The best order of 7 unequal ions in a linear harmonic trap

7 classical particles move on the x axis: 4 of kind A (charge q = 1, trap energy 0.5x²), 2 of kind B (charge q = 2, trap energy x²) and 1 of kind C (charge q = 9, trap energy 4.5x²). A pair at distance r adds qq′/r. Find the order in the ground state, and enclose its energy E₀.

Bounds, including the cost of other orders, are rounded outwards (lower ones down, upper ones up), and the closest rival's energy down and its slack up. Percentages come from the printed bounds.

Clusters first. Write each trap energy as kx²/2. The k total 17, so Lagrange's identity bounds the trap energy below by Σ_pairs kk′r²/34, and each pair can be minimized alone.
pair | number | energy | best r | minimum
AA | 6 | (1/34)r² + 1/r | 2.571 | 0.5834
AB | 8 | (1/17)r² + 2/r | 2.571 | 1.1667
AC | 4 | (9/34)r² + 9/r | 2.571 | 5.2503
BB | 1 | (2/17)r² + 4/r | 2.571 | 2.3335
BC | 2 | (9/17)r² + 18/r | 2.571 | 10.5006
So E₀ ≥ 57.16. The sum of a triple's three such pair energies has the minimum (certified as below) AAA 1.953 (×4), ABA 3.180 (×12), ACA 11.434 (×6), ABB 5.128 (×4), ACB 17.586 (×8), BCB 24.611 (×1). Each pair lies in 5 triples, and dividing the total by 5 gives E₀ ≥ 60.07. The 35 clusters of 4, divided by 10, give 63.41. The 21 clusters of 5, divided by 10, give 65.92.

In a fixed order each pair energy is convex in x′ − x, so it lies above its tangent at trial positions, a constant force qq′/r². The particles then decouple. With G the net force on one from the others, minimizing kx²/2 − Gx gives E ≥ E_trial − Σ (kx − G)²/(2k) for that whole order. Take AABCBAA at −3.34, −2.56, −1.7, 0, 1.7, 2.56, 3.34. For each later particle, a row gives the distance, the pair energy and the force on that particle.
A₁ | 0.78, 1.2821, 1.644 | 1.64, 1.2195, 0.744 | 3.34, 2.6946, 0.807 | 5.04, 0.3968, 0.079 | 5.9, 0.1695, 0.029 | 6.68, 0.1497, 0.022
A₂ | 0.86, 2.3256, 2.704 | 2.56, 3.5156, 1.373 | 4.26, 0.4695, 0.11 | 5.12, 0.1953, 0.038 | 5.9, 0.1695, 0.029
B₃ | 1.7, 10.5882, 6.228 | 3.4, 1.1765, 0.346 | 4.26, 0.4695, 0.11 | 5.04, 0.3968, 0.079
C₄ | 1.7, 10.5882, 6.228 | 2.56, 3.5156, 1.373 | 3.34, 2.6946, 0.807
B₅ | 0.86, 2.3256, 2.704 | 1.64, 1.2195, 0.744
A₆ | 0.78, 1.2821, 1.644
particle | G | kx | slack
A₁ | −3.325 | −3.34 | 0.000113
A₂ | −2.61 | −2.56 | 0.00125
B₃ | −3.315 | −3.4 | 0.00181
C₄ | 0 | 0 | 0
B₅ | 3.315 | 3.4 | 0.00181
A₆ | 2.61 | 2.56 | 0.00125
A₇ | 3.325 | 3.34 | 0.000113
The rows' pair energies sum to 5.9122 + 6.6755 + 12.631 + 16.7984 + 3.5451 + 1.2821, and the trap adds 23.4892. The minimum for AABCBAA is therefore in [70.3271, 70.3336].

trial for AABCBAA | lower | upper | gap/E₀
equal spacing 1.1 from −3.3, matched to the equilibrium | 6 | 77 | 101%
equilibrium rounded to 0.1 | 69.69 | 70.38 | 0.98%
equilibrium rounded to 0.01 | 70.3271 | 70.3336 | 0.0092%
equilibrium rounded to 0.001 | 70.333010 | 70.333032 | 3.1×10⁻⁵%
Measured from the final upper bound, the cluster bounds leave 19%, 15%, 9.8% and 6.3%.

The closest rival, AABCABA, taken at −3.34, −2.56, −1.7, 0, 1.45, 2.29, 3.29, has the unbalanced forces 0.017, −0.05, 0.086, −0.136, 0.008, 0.086, −0.031, so it can't go below its energy less its slack, 70.3905 − 0.0067 = 70.3838. Certifying all 54 orders (up to reflection) at their equilibria, in interval arithmetic, took 0.09 s. The table has the lowest 14 and the highest two.
rank | order | spacings | E, at least
1 | AABCBAA | 0.78, 0.87, 1.70, 1.70, 0.87, 0.78 | 70.333028
2 | AABCABA | 0.78, 0.87, 1.69, 1.45, 0.84, 0.99 | 70.3898
3 | ABACABA | 0.99, 0.84, 1.45, 1.45, 0.84, 0.99 | 70.446
4 | AAACBBA | 0.78, 0.70, 1.50, 1.65, 1.01, 0.99 | 70.494
5 | AABACBA | 0.76, 0.83, 0.79, 1.40, 1.79, 1.03 | 70.653
6 | AAABCBA | 0.75, 0.64, 0.78, 1.63, 1.80, 1.03 | 70.684
7 | AABCAAB | 0.78, 0.86, 1.69, 1.43, 0.65, 0.87 | 70.702
8 | ABACAAB | 0.99, 0.84, 1.45, 1.43, 0.64, 0.87 | 70.759
9 | AAAACBB | 0.75, 0.65, 0.63, 1.42, 1.71, 1.12 | 70.777
10 | AAACBAB | 0.78, 0.70, 1.50, 1.64, 0.80, 0.87 | 70.800
11 | AAACABB | 0.78, 0.70, 1.50, 1.41, 0.80, 1.08 | 70.812
12 | ABAACBA | 0.97, 0.78, 0.60, 1.38, 1.79, 1.03 | 70.822
13 | AABACAB | 0.76, 0.83, 0.79, 1.40, 1.53, 0.94 | 70.858
14 | AAABCAB | 0.75, 0.64, 0.78, 1.63, 1.54, 0.94 | 70.889
53 | BAAAABC | 0.80, 0.56, 0.52, 0.51, 0.67, 1.54 | 75.08
54 | BBAAAAC | 1.02, 0.69, 0.51, 0.51, 0.53, 1.30 | 75.19
The first equilibrium's energy is at most 70.333029. So 70.333028 ≤ E₀ ≤ 70.333029, and the ground state is AABCBAA. Any inequivalent order costs at least 0.056 more, about 0.080% of E₀.